Bounds on the magnetization curve of the spin-1/2 Heisenberg antiferromagnet on a six-coordinated hexagonal net, J = (1, 1/4)

Spins 1/2 sit on an infinite six-coordinated hexagonal net. Its 3D cell has three sites (A1 to A3), and A2(1,0,0) is A2 shifted by (1,0,0) cells. Each cell's nine bonds form two symmetry classes:
class 1, J₁ = 1: A1–A2, A1–A2(1,0,0), A1–A3(0,0,−1), A1–A3(0,−1,−1), A2–A3, A2–A3(−1,−1,0) (making a connected net)
class 2, J₂ = 1/4: A1–A1(0,0,1), A2–A2(0,0,1), A3–A3(0,0,1) (making chains)
H = Σ J Sᵢ·Sⱼ − h Σ Sᶻᵢ counts each bond once, with ħ = 1. Bound the ground-state energy per site e at every h ≥ 0, and the field h* at which all spins become polarized.

Decimal bounds and ranges are rounded outwards (lower ends down, upper ends up). Gaps and the trial energy's size come from the rounded bounds.

Let c₁, c₂ be the mean of ⟨S·S⟩ over each class, and m that of ⟨Sᶻ⟩. Then e = 2c₁ + (1/4)c₂ − hm. A piece with total spin T has Tᶻ ≤ T, so any rising line under its levels, plotted against T, is an operator inequality in Tᶻ. Averaged over the piece's symmetry copies, it holds for these means in any state. S₁, S₂, … are a piece's spins as listed, and a sum of spins shares its letter with its quantum number.

The bond A1–A2 has levels −3/4, 1/4 at T = 0, 1, so c₁ ≥ max[−3/4, 2m − 3/4].
The bond A1–A1(0,0,1) likewise gives c₂ ≥ max[−3/4, 2m − 3/4].
(a) On the four-arm star {A1, A2, A2(1,0,0), A3(0,0,−1), A3(0,−1,−1)}, K = S₂+S₃+S₄+S₅ and T = S₁+K give S₁·K = (1/2)T(T+1) − (1/2)K(K+1) − 3/8. Its lowest level for each T is −1, −3/2, 1 at T = 1/2, 3/2, 5/2, and Tᶻ averages to 5m. So
  4c₁ ≥ max[−3/2, (25/2)m − 21/4].
(b) On the complete bipartite graph of 2 + 3 sites {A1, A3, A2, A1(0,0,1), A3(0,0,−1)}, K = S₁+S₂, L = S₃+S₄+S₅ and T = K+L give K·L = (1/2)T(T+1) − (1/2)L(L+1) − (1/2)K(K+1). Its lowest level for each T is −5/2, −1, 3/2 at T = 1/2, 3/2, 5/2, and Tᶻ averages to 5m. So
  4c₁ + 2c₂ ≥ max[−5/2, (15/2)m − 13/4, (25/2)m − 19/4].

Minimizing e under these, with c₁ ≤ 1/4, c₂ ≤ 1/4 and |m| ≤ 1/2, gives a broken line:
h | optimal c₁, c₂ | optimal m | e ≥
0 to 15/16 | −3/8, −1/2 | 1/10 | −7/8 − (1/10)h
15/16 to 63/16 | −3/8, −11/64 | 3/16 | −203/256 − (3/16)h
63/16 to 9/2 | −7/36, −7/36 | 5/18 | −7/16 − (5/18)h
above 9/2 | 1/4, 1/4 | 1/2 | 9/16 − (1/2)h
As e is concave in h, and its slope is at least −1/2, only the corners need proof, each by a positive combination of the inequalities:
  h = 0: e = (3/2)c₁ + (1/4)(2c₁ + c₂) ≥ −9/16 − 5/16 = −7/8
  h = 15/16: e = (3/2)c₁ + (1/16)(8c₁ + 4c₂ − 15m) ≥ −9/16 − 13/32 = −31/32
  h = 63/16: e = (3/2)(c₁ − 2m) + (1/16)(8c₁ + 4c₂ − 15m) ≥ −9/8 − 13/32 = −49/32
  h = 9/2: e = 2(c₁ − 2m) + (1/4)(c₂ − 2m) ≥ −3/2 − 3/16 = −27/16

Trial states give upper bounds. In the cone state the spins have azimuth 0° at A1, 180° at A2, 0° at A3, advancing by 0°, 0° and 180° per cell along the axes, and one polar angle θ. So e ≤ −(9/16) sin²θ + (9/16) cos²θ − (1/2)h cos θ, which is least at cos θ = (2/9)h, up to 1.
State 1 has all spins up: c₁ = 1/4, c₂ = 1/4 and m = 1/2, so e ≤ 9/16 − (1/2)h.

The pieces are added one at a time below. Gaps are relative to 0.562, the size of the trial energy at h = 0. The last column is what the inequalities allow once e is at most the trial energy, before that is rounded.
h | e ≥ from bonds | with (a) | with (b) | e ≤ | gap | m over its saturated value
0 | −1.688 | −0.938 | −0.875 | −0.562 (cone) | 56% | ≤ 0.50
1 | −1.688 | −1.032 | −0.981 | −0.618 (cone) | 65% | ≤ 0.62
2 | −1.688 | −1.219 | −1.168 | −0.784 (cone) | 68% | ≤ 0.73
3 | −1.688 | −1.407 | −1.356 | −1.062 (cone) | 52% | 0.12 to 0.84
4 | −1.688 | −1.594 | −1.549 | −1.451 (cone) | 17% | 0.31 to 0.95

Above h = 9/2 the lower bound equals the polarized state's energy, so h* ≤ 9/2 = 4.5. The cone is lower than that state up to h = 9/2. So h* = 9/2 exactly.